Gap of an XYZ ferromagnet at its factorizing field on the honeycomb lattice

Spins ½ sit on the honeycomb lattice (each site has 3 neighbours). H sums a term h over the bonds: P + 2Q, where P projects on 3|↑↑⟩ − 4|↓↓⟩ and Q on the singlet. Bound the least nonzero level Δ in the limit of large tori.

All bounds are rounded outwards (lower ones down, upper ones up). The percentage width comes from the printed bounds.

In Pauli matrices, h = 3/4 − (37/50)XX′ − (13/50)YY′ − (1/4)ZZ′ − (7/100)(Z + Z′). The two uniform products of |↑⟩ ± (√3/2)|↓⟩ have zero energy, and overlap by 1/7 per site.

Upper bounds. Call one ground state's spin 0 and the orthogonal spin 1. Then h gives 01 the energy 37/25 and 11 the energy 1/25, with amplitude −13/25 for 01 ↔ 10 and −2√3/25 for 01 ↔ 11. Waves of a few flips become orthogonal to both ground states on large tori. One flip spread evenly over all sites costs 3 × 24/25 = 72/25. The normalized uniform waves of one flip and two on bonds have the matrix [[72/25,−6√2/25], [−6√2/25,149/25]], whose lowest level gives Δ ≤ 2.85. Bloch waves of all configurations within 1, 2 moves of one flip (5, 17 per cell, 0.03 s) give 2.85, 2.84, and 98.4% of the best one's weight is on single flips. Allowing up to 5 moves gains nothing in the first 3 digits.

Lower bounds come from H² ≥ γH. In H², products of disjoint bonds are ≥ 0, and adjacent ones obey {h,h′} ≥ −c(h + h′), with c set by the worse parity sector of three spins:
on ↓↑↑, ↑↓↑, ↑↑↓, ↓↓↓: h + h′ = [[34,−25,0,−12], [−25,50,−25,0], [0,−25,34,−12], [−12,0,−12,32]]/25, {h,h′} = [[450,−850,769,−492], [−850,1250,−850,600], [769,−850,450,−492], [−492,600,−492,512]]/625, c = 319/850
Also h ≤ h² ≤ 2h. So each bond is left with γ = 1 − 4 × 319/850 ≈ −0.50, which proves nothing.

Knabe's argument squares the star of bonds at each site, which counts each adjacent pair once and each h² twice. The star of 3 has gap ≥ 1.143 (a root of 625x³ − 5000x² + 11201x − 7206). Then each bond is left with γ = 1.143 + 1.143 − 2, and Δ ≥ 0.286.
The hexagons of bonds have gap ≥ 1.783. Square each instead, correct the count of h², and pay c for the adjacent pairs left over. Then each bond is left with γ = 2 × 1.783 − 2, and Δ ≥ 1.566.

A semidefinite program instead splits H² − γH, sharing out its nearby products and each P and Q among clusters so that every cluster's operator is ≥ 0:
clusters added | shapes so far | unknown weights | Δ ≥ | seconds
three connected sites | 1 | 2 | 0.234 | 0.02
a site with its neighbours and all their mutual bonds | 2 | 5 | 1.07 | 0.02
loops of 6 sites | 3 | 10 | 2.43 | 0.04
all connected sets of 4 | 5 | 22 | 2.46 | 0.06
all connected sets of 5 | 9 | 66 | 2.51 | 0.1
Without the products of disjoint bonds, the last row would give 1.08.

So 2.51 ≤ Δ ≤ 2.84, a width of 12% of the upper bound.